Quenched free energy of a disordered antiferromagnetic Ising chain in a field

Ising spins ± sit on an infinite chain. A step adds a spin, with weight x if it differs from the last one, times u if it is +. Steps are independently of type A with u = 2 or B with u = 4, with probabilities 4/5 and 1/5, and x = 4 throughout. Bound γ = lim ⟨ln Z⟩/N = −βf per step.

Bounds are rounded outwards (lower ones down, upper ones up), as are the least and greatest ratios below. Gaps come from the printed numbers.

The state is the last spin, + or −. From the old state (row) to the new (column), the transfer matrices are A = [2 4; 8 1] and B = [4 4; 16 1].

By Jensen, averaging Z itself bounds γ from above: (4/5)A + (1/5)B = [12 20; 48 5]/5 has the characteristic polynomial 5λ² − 17λ − 180 and top eigenvalue (17 + √3889)/10 ≈ 7.9362, so γ ≤ 2.0715. Multiplying each type's matrix by some c > 0 only adds ⟨ln c⟩ to γ, but can improve this annealed bound (Morita). Annealing shifts the types' frequencies to 0.726 and 0.274, and c = (3, 2) counters that. It gives [32 56; 128 14]/5, with eigenvalue (23 + √7249)/5 ≈ 21.6282, and subtracting (4/5) ln 3 + (1/5) ln 2 leaves γ ≤ 2.0565. Such weights on runs of 2, 3 and 4 steps give 2.056415, 2.0563995 and 2.0563945. From below, ln Z is convex in the entries' logarithms, so each entry may be replaced by its geometric mean: [2.29740 4; 9.18959 1] has eigenvalue 7.74617, and γ ≥ 2.0471.

End the product of matrices with the column e = (3, 4), which doesn't change γ. A step M after the k steps W multiplies Z by a weighted mean of the ratios of WMe's components to We's, whatever came earlier. So the mean logarithms of the least and greatest ratio bound γ.
k = 0: Ae = (22, 28): 7 to 22/3; Be = (28, 52): 28/3 to 13. So (4/5) ln 7 + (1/5) ln(28/3) ≤ γ ≤ (4/5) ln(22/3) + (1/5) ln 13, or 2.003 ≤ γ ≤ 2.107.
k = 1: AAe = (156, 204): 78/11 to 51/7; ABe = (264, 276): 69/7 to 12; BAe = (200, 380): 50/7 to 95/13; BBe = (320, 500): 125/13 to 80/7. So (16/25) ln(78/11) + (4/25) ln(69/7) + (4/25) ln(50/7) + (1/25) ln(125/13) ≤ γ ≤ (16/25) ln(51/7) + (4/25) ln 12 + (4/25) ln(95/13) + (1/25) ln(80/7), or 2.024 ≤ γ ≤ 2.085.
k = 2: AAAe = (1128, 1452): 121/17 to 94/13; AABe = (1632, 2388): 136/13 to 199/17; ABAe = (1920, 1980): 165/23 to 80/11; ABBe = (2640, 3060): 10 to 255/23; BAAe = (1440, 2700): 135/19 to 36/5; BABe = (2160, 4500): 54/5 to 225/19; BBAe = (2320, 3580): 179/25 to 29/4; BBBe = (3280, 5620): 41/4 to 281/25. So 2.039 ≤ γ ≤ 2.074.
k = 3: AAAAe = (8064, 10476): 336/47 to 873/121; AAABe = (12816, 15444): 117/11 to 534/47; AABAe = (11760, 17340): 245/34 to 7.262; AABBe = (17520, 24180): 10.125 to 365/34; ABAAe = (13680, 14220): 57/8 to 79/11; ABABe = (22320, 21780): 11 to 93/8; ABBAe = (18960, 22140): 79/11 to 123/17; ABBBe = (29040, 31860): 177/17 to 11; BAAAe = (10320, 19500): 43/6 to 65/9; BAABe = (16080, 28500): 95/9 to 67/6; BABAe = (15600, 32700): 65/9 to 109/15; BABBe = (22800, 45300): 151/15 to 95/9; BBAAe = (16560, 25740): 207/29 to 7.190; BBABe = (26640, 39060): 10.910 to 333/29; BBBAe = (23600, 40700): 295/41 to 7.242; BBBBe = (35600, 58100): 10.338 to 445/41. The unrounded ratios give 2.046 ≤ γ ≤ 2.066.

Gaps are relative to the plain annealed bound's excess over the last row's midpoint, 0.0151.
k | sequences | γ ≥ | γ ≤ | gap | time
3 | 16 | 2.046 | 2.066 | 132% | <0.01 s
4 | 32 | 2.051 | 2.062 | 73% | <0.01 s
5 | 64 | 2.0532 | 2.0594 | 41% | <0.01 s
6 | 128 | 2.0547 | 2.0582 | 23% | <0.01 s
7 | 256 | 2.0554 | 2.0574 | 13% | <0.01 s
8 | 512 | 2.0558 | 2.0570 | 7.9% | <0.01 s
10 | 2,048 | 2.05622 | 2.05658 | 2.4% | 0.01 s
12 | 8,192 | 2.05633 | 2.05645 | 0.79% | 0.03 s
14 | 32,768 | 2.056374 | 2.056411 | 0.25% | 0.2 s
16 | 131,072 | 2.056386 | 2.056398 | 0.079% | 0.7 s
18 | 524,288 | 2.0563903 | 2.0563940 | 0.025% | 2 s

The periodic chain AABAA = [15840 9180; 25560 11745] grows at 2.0567 per step, above γ. Long pure stretches, with eigenvalues (3 + √129)/2 and (5 + √265)/2, give 2.0498, below γ.